Zero-point isotope shift between ⁸⁹Y³⁵Cl and ⁸⁹Y³⁷Cl

The ¹Σ⁺ state of ⁸⁹Y³⁵Cl, not rotating, is modelled in cm⁻¹ on the whole line by

H = −1.13515 d²/dx² + V, V = 30760y² − 500y³ + 1400y⁴ − 600y⁵, y = 1 − e⁻ˣ < 1.

Here x = 1.3(r − 2.411) for a bond length r in Å, and the reduced mass 25.0974 u gives the kinetic coefficient K = 1.13515. V was fitted to CCSD(T)/def2-TZVPP energies from 2.18 to 2.71 Å (rms error 1 cm⁻¹ about its unrounded minimum) and made to keep a single well outside that range; the rounded numbers define H.

For ⁸⁹Y³⁷Cl (reduced mass 26.1098 u) V is the same and K = 1.09114. With E(K) the lowest eigenvalue, bound Δ = E(1.13515) − E(1.09114), and the rms spread of r in ⁸⁹Y³⁵Cl. All claims are about this model, not about experiment.

Bounds, including derived ones and any figure marked "at least", are rounded outwards (lower ones down, upper ones up). Percentages of Δ come from the printed bounds, and ⟨V⟩ is the printed upper bound less the kinetic energy.

Sturm's theorem gives V ≥ 30716(y − 2×10⁻⁵)² − 0.01, a Morse curve, so at each K used below

E(K) ≥ 0.99998√(30716K) − K/4 − 0.01.

This is 186.430 for ⁸⁹Y³⁵Cl and 182.785 for ⁸⁹Y³⁷Cl. The state exp(−px − be⁻ˣ) has kinetic energy Kp/2. For ⁸⁹Y³⁵Cl, p = 164.19 and b = 164.7 give 93.190139 and ⟨V⟩ ≈ 93.421513, so E ≤ 186.611652, with energy variance 0.05846. For ⁸⁹Y³⁷Cl, p = 167.49 and b = 168 give 91.377519 and ⟨V⟩ ≈ 91.585685, so E ≤ 182.963204, with energy variance 0.05551. From V ≥ 30700y², the next levels are at least 557.4 and 546.6. Temple's inequality subtracts 0.05846/370.79 and 0.05551/363.64, leaving the lower bounds 186.611493 and 182.963050.

Subtracting gives 3.46 ≤ Δ ≤ 3.83 with the Morse bound. But H is linear in K, so E(K) is concave, and the slope Δ/0.04401 lies between those of chords reaching a distance h further out on either side, to fictitious masses. Errors in E are then multiplied by 0.04401/h, while curvature costs more as h grows. With h = 0.2, the Morse formula gives E(1.33515) ≥ 202.162 and E(0.89114) ≥ 165.209, so

(202.162 − 186.611652)/0.2 ≤ Δ/0.04401 ≤ (182.963204 − 165.209)/0.2, or 3.42 ≤ Δ ≤ 3.91.

The table repeats this with three grades of bound on E, each also calculated at the fictitious masses. The last multiplies the trial state by a sextic in y (7 ms per mass), which gives [186.6115964, 186.6115965] and [182.9631488, 182.9631489] for the two real ones.

Δ from | Morse | Temple | Temple, 7 functions
subtraction | [3.46, 3.83] | [3.64828, 3.64861] | [3.6484475, 3.6484477]
h = 0.5 | [3.26, 4.26] | [3.28, 4.25] | [3.28, 4.25]
h = 0.2 | [3.42, 3.91] | [3.46, 3.88] | [3.46, 3.88]
h = 0.04 | [3.37, 3.92] | [3.58, 3.72] | [3.58, 3.72]
h = 0.01 | [2.8, 4.5] | [3.603, 3.695] | [3.604, 3.694]
h = 0.002 | [−0.4, 7.6] | [3.607, 3.692] | [3.611, 3.687]

With the Morse bound, subtraction (10% of Δ) beats the best chords (13%, at h = 0.2). With Temple's, subtraction (0.0090% of Δ) beats the best chords (2.3%, at h = 0.002). With 7 functions, subtraction (5.5×10⁻⁶% of Δ) beats the best chords (2.1%, at h = 0.002). The table's best ends give 3.6484475 ≤ Δ ≤ 3.6484477 cm⁻¹. The harmonic rule √30760·(√1.13515 − √1.09114) = 3.65814 is too high by at least 0.0096; less the Morse term 0.04401/4 it is 3.64714, too low by at least 0.0013.

The slope dE/dK is ⟨−d²/dx²⟩. Chords to K = 1.13515 ± 0.001, with 11 functions, put it between 82.068 and 82.105, so Heisenberg's inequality gives Var x ≥ 1/(4·82.105). In the other direction, the sum rule Σₙ(Eₙ − E₀)|x₀ₙ|² = 1.13515 gives Var x ≤ 1.13515/(E₁ − E₀). From V ≥ 30700y², E₂ ≥ 926, and Lehmann's method with 10 functions proves E₁ − E₀ ≥ 371.549. Dividing by the scale 1.3 Å⁻¹, the rms spread of r in ⁸⁹Y³⁵Cl lies in [4.2446, 4.2519] pm. A grid solution has 4.2485 pm, with 0.32% of the sum rule beyond n = 1 (both uncertified). The harmonic value 4.23944 pm is too low by at least 0.0051 pm.

Gaps and ratios use the printed bounds unless stated. Intermediate decimals and uncertified values are each rounded from full precision, but the Morse term is subtracted from the harmonic rule as printed.